The order of the low levels of BH₃⁶⁺ (triangle with a tail, R = 1.25 bohr)

Two electrons move in the continuum around fixed nuclei: H(1), H(2) and H(3) form an equilateral triangle of side R, and B is a distance R beyond H(3), on the line from the triangle's centre, where R = 1.25. In atomic units Ĥ = h₁ + h₂ + 1/r₁₂, with h = −∇²/2 − 1/r_H(1) − 1/r_H(2) − 1/r_H(3) − 5/r_B. Energies omit the nuclear repulsion, 3·1/1.25 + 5/1.25 + 2·5/2.415 ≈ 10.541. The point group is C2v, with H(1) at (0, 0.63, −1.59), H(2) at (0, −0.63, −1.59), H(3) at (0, 0, −0.51) and B at (0, 0, 0.74). Levels are numbered 1¹A₁, 2¹A₁, … in each sector. How much of their order can be proved?

Bounds are rounded outwards (lower ones down, upper ones up). Gaps come from the printed numbers.

The states of h below −1.57 are counted by the eigenvalues above 1 of its Birman–Schwinger kernel. Expanding that in 2024 Sturmians, with a bound on the rest, shows that eigenvalue number 28 is at most 0.994, so there are only 27: 12×a₁ + 6×b₂ + 6×b₁ + 3×a₂. Gaussian orbitals |i⟩ approximate those, and 2×b₂ + 2×b₁ + 4×a₁ more allow for correlation. Bounds on their residuals prove h ≥ Σ eᵢ|i⟩⟨i| − 1.57(1 − P), where P projects on all 35. These are the main ones used below, with their radius about the centre of charge, their mean inverse distance from each kind of centre (which shows where they sit) and their e:

orbital | √⟨r²⟩ | ⟨1/r_H(1)⟩ | ⟨1/r_H(3)⟩ | ⟨1/r_B⟩ | e
1a₁ | 0.810 | 0.42 | 0.81 | 5.01 | −14.163
2a₁ | 0.919 | 0.68 | 1.59 | 1.09 | −5.651
1b₂ | 1.21 | 0.43 | 0.76 | 1.26 | −4.676
1b₁ | 1.21 | 0.42 | 0.76 | 1.27 | −4.664
3a₁ | 1.6 | 0.35 | 0.55 | 1.30 | −4.335
4a₁ | 1.6 | 1.05 | 0.93 | 0.76 | −4.080
2b₂ | 1.7 | 0.82 | 0.77 | 0.61 | −3.292
2b₁ | 1.7 | 0.60 | 0.77 | 0.65 | −3.089
5a₁ | 1.9 | 0.55 | 0.93 | 0.64 | −2.913

Without repulsion a configuration has its bare energy, the sum of its e. A state with an electron outside P is only known to lie above −14.163 − 1.57 = −15.733, a ceiling on every bound from these orbitals. Bazley's projection restores part of the repulsion: by Cauchy–Schwarz, 1/r₁₂ is at least the operator that is (Q r₁₂ Q)⁻¹ on a set Q of configurations and 0 elsewhere, so that replacement lowers every level. Here Q holds all 1225 products, and the true Ĥ in the same space gives upper bounds (23 s). Each gap is relative to the level's distance below the one-electron ion at −14.132.

level | leading configuration (uncertified) | its bare energy | lower | upper | gap
1¹A₁ | (1a₁)² 98% | −14.163 − 14.163 = −28.326 | −25.645 | −25.281 | 3.3%
1³A₁ | 1a₁ 2a₁ 96% | −14.163 − 5.651 = −19.814 | −18.940 | −18.891 | 1.0%
2¹A₁ | 1a₁ 2a₁ 93% | −14.163 − 5.651 = −19.814 | −18.876 | −18.805 | 1.5%
1³B₂ | 1a₁ 1b₂ 95% | −14.163 − 4.676 = −18.839 | −17.801 | −17.741 | 1.7%
1³B₁ | 1a₁ 1b₁ 96% | −14.163 − 4.664 = −18.827 | −17.776 | −17.716 | 1.7%
1¹B₂ | 1a₁ 1b₂ 91% | −14.163 − 4.676 = −18.839 | −17.728 | −17.642 | 2.5%
1¹B₁ | 1a₁ 1b₁ 93% | −14.163 − 4.664 = −18.827 | −17.700 | −17.610 | 2.6%
2³A₁ | 1a₁ 4a₁ 92% | −14.163 − 4.080 = −18.243 | −17.610 | −17.558 | 1.5%
3¹A₁ | 1a₁ 4a₁ 88% | −14.163 − 4.080 = −18.243 | −17.550 | −17.469 | 2.4%
3³A₁ | 1a₁ 3a₁ 94% | −14.163 − 4.335 = −18.498 | −17.514 | −17.454 | 1.8%
4¹A₁ | 1a₁ 3a₁ 93% | −14.163 − 4.335 = −18.498 | −17.414 | −17.303 | 3.5%
2³B₂ | 1a₁ 2b₂ 93% | −14.163 − 3.292 = −17.455 | −16.895 | −16.847 | 1.8%
2¹B₂ | 1a₁ 2b₂ 89% | −14.163 − 3.292 = −17.455 | −16.876 | −16.816 | 2.2%
2³B₁ | 1a₁ 2b₁ 93% | −14.163 − 3.089 = −17.252 | −16.658 | −16.608 | 2.0%
2¹B₁ | 1a₁ 2b₁ 90% | −14.163 − 3.089 = −17.252 | −16.639 | −16.578 | 2.5%
4³A₁ | 1a₁ 5a₁ 92% | −14.163 − 2.913 = −17.076 | −16.492 | −16.440 | 2.3%
5¹A₁ | 1a₁ 5a₁ 90% | −14.163 − 2.913 = −17.076 | −16.484 | −16.427 | 2.5%

The same calculation puts every other level at −16.259 or above, so exactly 9·1 + 8·3 = 33 states lie lower, counting each level's spin and spatial degeneracy. The proved order is 1¹A₁ < 1³A₁ < 2¹A₁ < {1³B₂, 1³B₁, 1¹B₂, 1¹B₁, 2³A₁} < {3¹A₁, 3³A₁} < 4¹A₁ < {2³B₂, 2¹B₂} < {2³B₁, 2¹B₁} < {4³A₁, 5¹A₁}, with chains of overlapping enclosures in braces. Within braces, 1³B₂ lies below 1¹B₂ and 1¹B₁; 1³B₁ lies below 1¹B₁ and 2³A₁; 1¹B₂ lies below 2³A₁. Repulsion puts 3¹A₁ below 4¹A₁, although 1a₁ 4a₁ starts 0.255 above 1a₁ 3a₁.

Separate Temple–Lehmann bounds with correlated Gaussians narrow 1¹A₁ to [−25.2979257, −25.2979120], 1³A₁ to [−18.894226, −18.893901] and 1³B₂ to [−17.747820, −17.747165].

Where one configuration makes up at least half of both a triplet and a singlet of the same symmetry, the best of these enclosures test Hund's rule. The means are those of the pure configuration in each spin:

configuration | levels | ⟨r₁₂⟩ | ⟨1/r₁₂⟩ | singlet − triplet | lower level
1a₁ 2a₁ | 1³A₁, 2¹A₁ | 1.26, 1.23 | 0.948, 1.09 | [0.017901, 0.089226] | triplet
1a₁ 1b₂ | 1³B₂, 1¹B₂ | 1.06, 1.01 | 1.14, 1.31 | [0.019165, 0.105820] | triplet
1a₁ 1b₁ | 1³B₁, 1¹B₁ | 1.05, 0.999 | 1.15, 1.32 | [0.016, 0.166] | triplet
1a₁ 4a₁ | 2³A₁, 3¹A₁ | 1.98, 1.97 | 0.661, 0.750 | [0.008, 0.141] | triplet
1a₁ 3a₁ | 3³A₁, 4¹A₁ | 1.14, 1.11 | 1.05, 1.26 | [0.040, 0.211] | triplet
1a₁ 2b₂ | 2³B₂, 2¹B₂ | 2.06, 2.05 | 0.587, 0.613 | [−0.029, 0.079] | undecided
1a₁ 2b₁ | 2³B₁, 2¹B₁ | 1.93, 1.92 | 0.632, 0.662 | [−0.031, 0.080] | undecided
1a₁ 5a₁ | 4³A₁, 5¹A₁ | 1.98, 1.98 | 0.629, 0.643 | [−0.044, 0.065] | undecided